Ground-state bootstrap of two planar rotors with dipole-like coupling

The angles φⱼ have period 2π, and nⱼ = −i ∂/∂φⱼ has no cut-off. H = n₁² + n₂² + V, with
  V = −6 cos(φ₁ + φ₂) − 2 cos(φ₁ − φ₂) + 2 cos 3φ₁ + 2 cos 3φ₂.
Bound the ground energy E₀ on both sides.

Bounds are rounded outwards (lower ones down, upper ones up). Gaps and growth factors come from the printed numbers.

The ground state is invariant under (φ₁, φ₂) → (−φ₁, −φ₂) and (φ₁, φ₂) → (φ₂, φ₁). For an angle θ, write i[H, θ] = 2κm with [θ, m] = i, and V′ = i[m, V]. The stationarity of m sin tθ is the recursion 2κt⟨m cos tθ m⟩ = ⟨V′ sin tθ⟩ − ½κt³⟨cos tθ⟩. For instance, at t = 1:
  θ = 3φ₁: κ = 9, m = (1/3)n₁, V′ = (6 sin(φ₁ + φ₂) + 2 sin(φ₁ − φ₂) − 6 sin 3φ₁)/3
    ⟨m cos θ m⟩ = (−6 − 27⟨cos 3φ₁⟩ + 2⟨cos(2φ₁ + φ₂)⟩ + 6⟨cos(2φ₁ − φ₂)⟩ − 6⟨cos(4φ₁ + φ₂)⟩ − 2⟨cos(4φ₁ − φ₂)⟩ + 6⟨cos 6φ₁⟩)/108
  θ = φ₁ + φ₂: κ = 2, m = 0.5n₁ + 0.5n₂, V′ = 6 sin(φ₁ + φ₂) − 3 sin 3φ₁ − 3 sin 3φ₂
    ⟨m cos θ m⟩ = 0.75 − 0.25⟨cos(φ₁ + φ₂)⟩ − 0.375⟨cos(2φ₁ − φ₂)⟩ − 0.375⟨cos(φ₁ − 2φ₂)⟩ − 0.75⟨cos(2φ₁ + 2φ₂)⟩ + 0.375⟨cos(4φ₁ + φ₂)⟩ + 0.375⟨cos(φ₁ + 4φ₂)⟩
  θ = φ₁ − φ₂: κ = 2, m = 0.5n₁ − 0.5n₂, V′ = 2 sin(φ₁ − φ₂) − 3 sin 3φ₁ + 3 sin 3φ₂
    ⟨m cos θ m⟩ = 0.25 − 0.25⟨cos(φ₁ − φ₂)⟩ − 0.375⟨cos(2φ₁ + φ₂)⟩ − 0.375⟨cos(φ₁ + 2φ₂)⟩ − 0.25⟨cos(2φ₁ − 2φ₂)⟩ + 0.375⟨cos(4φ₁ − φ₂)⟩ + 0.375⟨cos(φ₁ − 4φ₂)⟩

For a real periodic F, H is the local energy ε = (H exp F)/exp F plus a positive form in the operators ∂ⱼ − ∂ⱼF. Take
  F = 1.1 cos(φ₁ + φ₂) + 0.7 cos(φ₁ − φ₂) − 0.1 cos 3φ₁ − 0.1 cos 3φ₂
  ∂₁F = −1.1 sin(φ₁ + φ₂) − 0.7 sin(φ₁ − φ₂) + 0.3 sin 3φ₁
  ∂₂F = −1.1 sin(φ₁ + φ₂) + 0.7 sin(φ₁ − φ₂) + 0.3 sin 3φ₂
  ε = −1.79 − 3.8 cos(φ₁ + φ₂) − 0.6 cos(φ₁ − φ₂) + 1.1 cos 3φ₁ + 0.21 cos(2φ₁ + φ₂) + 0.33 cos(2φ₁ − φ₂) + 0.21 cos(φ₁ + 2φ₂) + 0.33 cos(φ₁ − 2φ₂) + 1.1 cos 3φ₂ + 1.21 cos(2φ₁ + 2φ₂) + 0.49 cos(2φ₁ − 2φ₂) − 0.33 cos(4φ₁ + φ₂) − 0.21 cos(4φ₁ − φ₂) − 0.33 cos(φ₁ + 4φ₂) − 0.21 cos(φ₁ − 4φ₂) + 0.045 cos 6φ₁ + 0.045 cos 6φ₂
A sum of squares proves ε ≥ −6.64, so E₀ ≥ −6.64.

At level L, an operator O combines products of up to L of V's exponentials, and of up to L − 1 with one nⱼ. Every state has ⟨O†O⟩ ≥ 0, and the ground state is stationary and has ⟨O†[H, O]⟩ ≥ 0 too. The least and greatest ⟨H⟩ that they allow bound E₀, by exactly checked semidefinite duals. The gap is from the lower bound to the best trial energy, relative to the energy gained from V, −E₀ ≈ 5.77.

L | operators | lower, from ⟨O†O⟩ alone | lower | upper | gap | seconds
1 | 11 | −6.81 | −6.49 | none | 0.12 | 0.1
2 | 59 | −5.7728 | −5.7714 | −2.87 | 4.0×10⁻⁴ | 1

Trial states give E₀ ≤ −5.725 (a product state) and E₀ ≤ −5.7691 (all |nⱼ| ≤ 15). With constraints left out at level 2:

restriction | lower | distance from the best trial energy grows by
no exponential multiplies an nⱼ | −5.798 | ×13
only multiples of one term's angle | −5.800 | ×13
⟨O†[H, O]⟩ ≥ 0 only at level 1, stationarity kept | −5.7724 | ×1.4
no new operator uses 3φ₁ or 3φ₂ | −5.850 | ×35
no new operator uses φ₁ − φ₂ | −5.820 | ×22

The constraints bound other means too. The last two columns are uncertified.

mean of | certified at level 2, with ⟨H⟩ ≤ the trial energy | an optimum of ⟨O†O⟩ ≥ 0 at level 1 | product state
cos(φ₁ − φ₂) | [0.7901, 0.7985] | 0.78 | 0.82
cos(φ₁ + φ₂) | [0.8395, 0.8414] | 0.83 | 0.82
cos 3φ₁ | [−0.4297, −0.4262] | −0.53 | −0.44
n₁² | [1.279, 1.297] | 0.93 | 1.31
n₁n₂ | [0.166, 0.178] | 0.17 | 0 within 10⁻⁴

Second-order perturbation theory gives −10.44, which is provably too low. The harmonic approximation min V + ½Σω, with min V ≈ −12 and ω ≈ 6.63, 7.75, gives −4.81, which is provably too high.